Effective mass along ∇x from the ground state's density, in a square lattice with plane group p4mm

In the infinite continuum, H = −∇² + (∇²√ρ)/√ρ has ground state √ρ, where

ρ = 1 + 0.2 C₁ − 0.5 C₂ + 0.25 C₃
C₁ = cos x + cos y
C₂ = cos x cos y
C₃ = cos 2x + cos 2y

For small k along ∇x the lowest band is φ|k|². Bound φ = m/m*, which is also a mean-field condensate's superfluid fraction at this density.

Bounds are rounded outwards (lower ones down, upper ones up). Percentages come from the printed numbers.

For periodic u, the state √ρ exp(iκ(x + u)) has energy κ²J, where J = ⟨ρ|∇(x + u)|²⟩ is a mean over the cell. The best u is exact to order κ², so φ = min J. Subdividing the cell proves 0.41 ≤ ρ ≤ 2.01, so φ ≥ 0.41. By Cauchy–Schwarz, any conserved current also gives a lower bound. A uniform one gives φ ≥ 1/⟨1/ρ⟩ ≥ 0.84, and straight streamlines (Leggett) the mean of each line's harmonic mean, φ ≥ 0.90. At fixed x, ρ averages to 1 + 0.2 cos x + 0.25 cos 2x, so the best u(x) gives the harmonic mean of that, φ ≤ 0.954.

Any u has a residual r = ∇·ρ∇(x + u), and correcting it would lower J by exactly ⟨r (−∇·ρ∇)⁻¹ r⟩. Replacing ρ there by its extremes puts the minimum between J − R/0.41 and J − R/2.01, where R = ⟨r (−∇²)⁻¹ r⟩. These ten waves are needed, with −∇²f = tf:

wave | t | mean square
f₁ = sin x | 1 | 1/2
f₂ = sin x cos y | 2 | 1/4
f₃ = sin 2x | 4 | 1/2
f₄ = sin 2x cos y | 5 | 1/4
f₅ = sin x cos 2y | 5 | 1/4
f₆ = sin 2x cos 2y | 8 | 1/4
f₇ = sin 3x | 9 | 1/2
f₈ = sin 3x cos y | 10 | 1/4
f₉ = sin x cos 3y | 10 | 1/4
f₁₀ = sin 4x | 16 | 1/2

∇x·∇C₁ = −f₁, ∇x·∇C₂ = −f₂ and ∇x·∇C₃ = −2 f₃. So u = 0 has r = −0.2 f₁ + 0.5 f₂ − 0.5 f₃ and R = 0.2²×(1/2)/1 + 0.5²×(1/4)/2 + 0.5²×(1/2)/4 ≈ 0.08250, giving 0.798 ≤ φ ≤ 0.959, which gains nothing from below. Next vary u in f₁, f₂ and f₃.

−∇·(C₁∇f₁) = f₂ + f₃
−∇·(C₂∇f₁) = f₄
−∇·(C₃∇f₁) = (1/2) f₁ + f₅ + (3/2) f₇
−∇·(C₁∇f₂) = (1/2) f₁ + (3/2) f₄ + (3/2) f₅
−∇·(C₂∇f₂) = (1/2) f₃ + f₆
−∇·(C₃∇f₂) = 2 f₈ + 2 f₉
−∇·(C₁∇f₃) = f₁ + 4 f₄ + 3 f₇
−∇·(C₂∇f₃) = f₂ + 3 f₈
−∇·(C₃∇f₃) = 4 f₆ + 4 f₁₀

With coefficients c₁, c₂ and c₃, J = 1 + 0.2 c₁ − 0.25 c₂ + 0.5 c₃ + 0.5625 c₁² + 0.1 c₁c₂ + 0.2 c₁c₃ + 0.5 c₂² − 0.25 c₂c₃ + 2 c₃². Near its minimum, u = −0.18 f₁ + 0.24 f₂ − 0.1 f₃ has J ≈ 0.9263 and
r = −0.0015 f₁ + 0.006 f₂ − 0.004 f₃ − 0.082 f₄ − 0.027 f₅ + 0.22 f₆ + 0.1275 f₇ − 0.27 f₈ − 0.12 f₉ + 0.1 f₁₀.
Then R ≈ 0.00529 (its largest parts being 34% from f₈, 29% from f₆ and 17% from f₇), so 0.913 ≤ φ ≤ 0.924. The best u has the symmetry of ∇x·∇ρ, and all such waves up to a cutoff give:

symmetrized waves in u | J ≤ | φ ≥ | φ ≤ | width/(1 − φ) | time
3 with t ≤ 4 | 0.927 | 0.913 | 0.924 | 14% | 0.9 ms
7 with t ≤ 9 | 0.9233 | 0.9173 | 0.9221 | 6.1% | 0.7 ms
17 with t ≤ 20 | 0.92079 | 0.92058 | 0.92075 | 0.21% | 5 ms
40 with t ≤ 50 | 0.9206848 | 0.9206780 | 0.9206835 | 0.0069% | 1 ms
89 with t ≤ 113 | 0.92068146 | 0.92068143 | 0.92068145 | 2.5×10⁻⁵% | 2 ms

So 1.08615200 ≤ m*/m ≤ 1.08615203. Second order in ρ − 1 gives 1 − 0.08250, which is provably too low, by about 4.0% of 1 − φ.

Changing the modulation gives:

ρ | second order | certified φ
1 + 0.1 C₁ − 0.25 C₂ + 0.125 C₃ | 0.9794 | [0.9801, 0.9802]
1 − 0.1 C₁ + 0.25 C₂ − 0.125 C₃ | 0.9794 | [0.9773, 0.9774]
1 − 0.5 C₂ + 0.25 C₃ | 0.9375 | [0.9405, 0.9406]
1 + 0.2 C₁ + 0.25 C₃ | 0.9488 | [0.9525, 0.9526]
1 + 0.2 C₁ − 0.5 C₂ | 0.9488 | [0.9353, 0.9354]